A spin-8 Bose gas with collision energies 0, 1, 1, 3, 5, 7, 8, 8, 9: bounds for all particle numbers

N bosons of spin f = 8 share one spatial mode, so each has 17 states. With n_F the number of pairs of total spin F = 0, 2, 4, 6, 8, 10, 12, 14, 16,
H = n₂ + n₄ + 3 n₆ + 5 n₈ + 7 n₁₀ + 8 n₁₂ + 8 n₁₄ + 9 n₁₆.
Bound the ground-state energy E_N for every N, and the energy per pair e = lim 2E_N/N².

Bounds are rounded outwards (lower ones down, upper ones up), and the certificate's constant and x_F terms down. Gaps and percentages come from the printed numbers, and pair fractions are rounded to sum to 1.

The energy per pair is linear in the fractions x_F of pairs with each F, and any condensate bounds it from above. In one Zeeman state the x_F are squared Clebsch–Gordan coefficients, and the energies are about 9 for |8⟩, 8.516 for |7⟩, 8.400 for |6⟩, 8.070 for |5⟩, 7.490 for |4⟩, 6.885 for |3⟩, 6.330 for |2⟩, 6.110 for |1⟩ and 5.987 for |0⟩. The lowest has x = (1/17, 24/323, 324/4199, 600/7429, 490/5681, 3528/37145, 23716/215441, 163592/1151495, 1840410/6678671). Among all superpositions of two Zeeman states, the following have the two lowest interior minima. The state √p |8⟩ + √(1 − p) |−8⟩ has at most 9 p² + 9 (1 − p)² + 2.470008 p(1 − p), which is at most 5.11751 at p = 1/2. The state √p |8⟩ + √(1 − p) |−7⟩ has at most 9 p² + (264/31) (1 − p)² + 4.338518 p(1 − p), which is at most 5.45923 at p = 0.482. A search over all 17 amplitudes finds nothing below the best of these, so e ≤ 5.11751, with x ≈ (0.0588, 0.2064, 0.1610, 0.0607, 0.0119, 0.0012, <10⁻⁴, <10⁻⁴, 0.5000).

For k = 1, …, 16, the rank-k multipole's square, N + 2 Σ R_k(F) n_F with the 6j symbol R_k(F) = 17{8 8 F; 8 8 k}, isn't negative. So G_k = Σ R_k(F) x_F ≥ −1/(N − 1), which tends to 0. Minimizing over the x_F under such conditions bounds e from below. Start from e ≥ 0 at x₀ = 1, and each time impose the violated one that gains most. Only the closest runners-up are named, and bounds come from the unrounded minima.
1. G₁ = (−72 x₀ − 69 x₂ − 62 x₄ − 51 x₆ − 36 x₈ − 17 x₁₀ + 6 x₁₂ + 33 x₁₄ + 64 x₁₆)/72 is −1 there. Imposing G₁ ≥ 0 gives e ≥ 4.76470, at x₀ = 8/17 and x₁₆ = 9/17. In its place, G₃ (which was −1.0) would give 2.21818, G₅ (which was −1.0) would give 0.78061 and G₉ (which was −1.0) would give 0.77157.
2. G₁₁ = (−78660 x₀ + 38985 x₂ − 29325 x₄ + 25845 x₆ − 25074 x₈ + 19861 x₁₀ + 17561 x₁₂ + 1721 x₁₄ + 16 x₁₆)/78660 is −0.470 there. Imposing G₁₁ ≥ 0 gives e ≥ 5.02060, at x₀ ≈ 0.158, x₂ ≈ 0.319 and x₁₆ ≈ 0.523. In its place, G₁₃ (which was −0.47) would give 4.97964, G₉ (which was −0.47) would give 4.92885 and G₃ (which was −0.21) would give 4.88408.
3. G₃ = (−1596 x₀ − 1211 x₂ − 469 x₄ + 301 x₆ + 714 x₈ + 505 x₁₀ − 231 x₁₂ − 735 x₁₄ + 784 x₁₆)/1596 is −0.14 there. Imposing G₃ ≥ 0 gives e ≥ 5.03091, at x₀ ≈ 0.003, x₂ ≈ 0.215, x₄ ≈ 0.278 and x₁₆ ≈ 0.504. In its place, G₅ (which was −0.21) would give 5.02848.
4. G₁₄ ≈ x₀ − 0.182 x₂ − 0.2851 x₄ + 0.3483 x₆ + 0.2886 x₈ + 0.0667 x₁₀ + 0.0055 x₁₂ + 0.0001 x₁₄ + 5×10⁻⁷ x₁₆ is −0.115 there. Imposing G₁₄ ≥ 0 gives e ≥ 5.09633, at x₀ ≈ 0.0594, x₂ ≈ 0.1990, x₄ ≈ 0.1685, x₆ ≈ 0.0715 and x₁₆ ≈ 0.5016. In its place, G₁₀ (which was −0.029) would give 5.08708.
5. G₁₃ ≈ −x₀ + 0.3969 x₂ − 0.095 x₄ − 0.202 x₆ + 0.354 x₈ + 0.202 x₁₀ + 0.0282 x₁₂ + 0.001 x₁₄ + 5×10⁻⁶ x₁₆ is −0.0109 there. Imposing G₁₃ ≥ 0 gives e ≥ 5.11449, at x₀ ≈ 0.0545, x₂ ≈ 0.2138, x₄ ≈ 0.1513, x₆ ≈ 0.0790 and x₁₆ ≈ 0.5014. In its place, G₉ (which was −0.0080) would give 5.11401.
6. G₁₂ ≈ x₀ − 0.4939 x₂ + 0.3465 x₄ − 0.2138 x₆ − 0.008 x₈ + 0.343 x₁₀ + 0.0961 x₁₂ + 0.0055 x₁₄ + 4×10⁻⁵ x₁₆ is −0.0155 there. Imposing G₁₂ ≥ 0 gives e ≥ 5.11729, at x₀ ≈ 0.059, x₂ ≈ 0.206, x₄ ≈ 0.161, x₆ ≈ 0.061, x₈ ≈ 0.012, x₁₀ ≈ 0.001 and x₁₆ ≈ 0.500. In its place, G₇ (which was −0.0024) would give 5.11627.
All 16 now hold. As Σ x_F = 1,
x₂ + x₄ + 3 x₆ + 5 x₈ + 7 x₁₀ + 8 x₁₂ + 8 x₁₄ + 9 x₁₆ ≥ 5.117295 + 3.567094 G₁ + 2.012229 G₁₁ + 1.448262 G₃ + 2.064856 G₁₄ + 3.071433 G₁₃ + 2.916866 G₁₂ + 1.967325 x₁₂ + 1.851184 x₁₄,
so for every N, 5.117295 N(N − 1) − 15.08074 N ≤ 2E_N ≤ 5.11751 N(N − 1). This certificate is rounded.

Unrounded, the best condensate has, for k ≤ 8, G₁ = 0, G₂ ≈ 0.70, G₃ = 0, G₄ ≈ 0.30, G₅ = 0, G₆ ≈ 0.079, G₇ = 0, G₈ ≈ 0.012. With its energy rounded up to 5.11751, the excess of 0.000215 over 5.117295 comes from the certificate's terms (multiplier times value in the unrounded state), led by 2.916866·3.51×10⁻⁵ for G₁₂ (48%) and 1.967325·5.16×10⁻⁵ for x₁₂ (47%). The other 5% is rounding and smaller terms.

Any q of the bosons have at least the q-particle ground energy, so that energy per pair also bounds e. It can be taken for the plain H, or after subtracting the best multiples of the G_k.
q | levels | e ≥, plain | e ≥, with G_k | gap | time
2 | 9 | 0.00000 | 5.11729 | 0.015% | 3 ms
3 | 41 | 3.52595 | 5.11729 | 0.015% | 0.4 s
4 | 177 | 3.52595 | 5.11732 | 0.013% | 2 s
Gaps are shares of 338/51 − 5.11751, the gain over the mean pair energy. So 5.11732 ≤ e ≤ 5.11751, with the lower bound from the row q = 4, whose own certificate isn't printed. With the energy capped at that upper bound, the linear program proves that the optimal condensate has 0.058 ≤ x₀ and a spin per boson, √(72 G₁), of at most 0.06.

At finite N, the bounds on E_N are:
N | ≥ (same certificate) | ≥ (linear program at this N) | ≤ (diagonalization) | ≤ (condensate)
4 | 0.5 | 20.1 | 21.2 | 30.8
5 | 13.4 | 37.7 | 41.6 | 51.2
6 | 31.5 | 60.3 | 62.4 | 76.8
8 | 82.9 | 120.7 | 124.1 | 143.3